Young-diagram inequalities for the SU(4) polyacene strip

For each n ∈ ℤ, the sites aₙ, bₙ, cₙ and dₙ have four states (colours), P swaps two sites, and

H = Σₙ [2 [P(aₙ, cₙ) + P(bₙ, dₙ) + P(cₙ, aₙ₊₁) + P(dₙ, bₙ₊₁)] + P(aₙ, bₙ)].

Bound the ground-state energy per cell, e, in exact rationals.

Bounds are rounded outwards (lower ones down, upper ones up). The gap and percentages come from the printed bounds.

Averaged over n, let x = ⟨P(aₙ, cₙ) + P(bₙ, dₙ) + P(cₙ, aₙ₊₁) + P(dₙ, bₙ₊₁)⟩/4 and y = ⟨P(aₙ, bₙ)⟩, so that e = 8x + y. A block here is two groups of sites, with one coupling inside each and one between them. The sum P(A) of all swaps in a group equals Σ(column − row) over the boxes of its Young diagram, which has at most four rows and is written by row lengths. The swaps across are P(A; B) = P(A ∪ B) − P(A) − P(B), and α⊗β → γ gives the diagrams of A, B and A ∪ B. A block's lowest level, averaged over its images under the lattice's symmetries, is a linear inequality on the means, and a linear program combines these.

Single bonds give x ≥ −1 and y ≥ −1, so e ≥ −8 − 1 = −9. Such blocks of three, four, five or six gain nothing in x and y alone.

Bring in the uncoupled p = ⟨P(aₙ, aₙ₊₁) + P(bₙ, bₙ₊₁)⟩/2, which must cancel in the end:
- P(a₁, c₁, b₂, c₂; a₂) is least for [211]⊗[1] → [2111], at −5 + 2 = −3, so 2x + y + p ≥ −3.
- 2P(a₁, a₂; c₁) − P(a₁, a₂) is least for [11]⊗[1] → [111], at 2(−3 + 1) − (−1) = −3, tied with [2]⊗[1] → [21], so 4x − p ≥ −3.
Then e = 2x + (2x + y + p) + (4x − p) ≥ −2 − 3 − 3 = −8. An optimal point is x = −1, y = 0, p = −1.

All two-group blocks of up to six among seven consecutive sites (ordered a₁, b₁, c₁, d₁, a₂, …), with 10 unknowns, stay at −8. The uncoupled p was picked with hindsight, by trying subsets of the means in this program's certificate.

From above, take products of antisymmetrized blocks. A swap is −1 inside one, and between blocks its mean is the chance of equal colours. Periods of 1, 2 and 3 cells were searched.
- Single sites, repeated every cell: give colour 1 to a₁, d₁ and colour 2 to b₁, c₁. Then x = 0 and y = 0, so e ≤ 0.
- Pairs, repeated every two cells: antisymmetrize a₁c₁ in colours {1, 2}, b₁d₁ in colours {3, 4}, a₂c₂ in colours {3, 4} and b₂d₂ in colours {1, 2}. Then x = (−4×1 + 4×0)/8 = −1/2 and y = 0, so e ≤ −4.
- Up to four sites, repeated every two cells: antisymmetrize a₁c₁a₂c₂ in a singlet and b₁d₁b₂d₂ in a singlet. Then x = (−6×1 + 2×1/4)/8 = −11/16 and y = 1/4, so e ≤ −21/4 = −5.25.

Numerically, weighted clusters of 8 sites certify e ≥ −7.881 (0.5 s for the best cluster tried), and a matrix-product state of bond dimension 32 certifies e ≤ −6.266 (6 s). The gap between the rational bounds −8 and −21/4 is 2.75, about 32% of the best upper bound's depth below the infinite-temperature energy of 2.25.

The matrix-product state has x = −0.750, y = −0.266 and p = −0.157 (uncertified).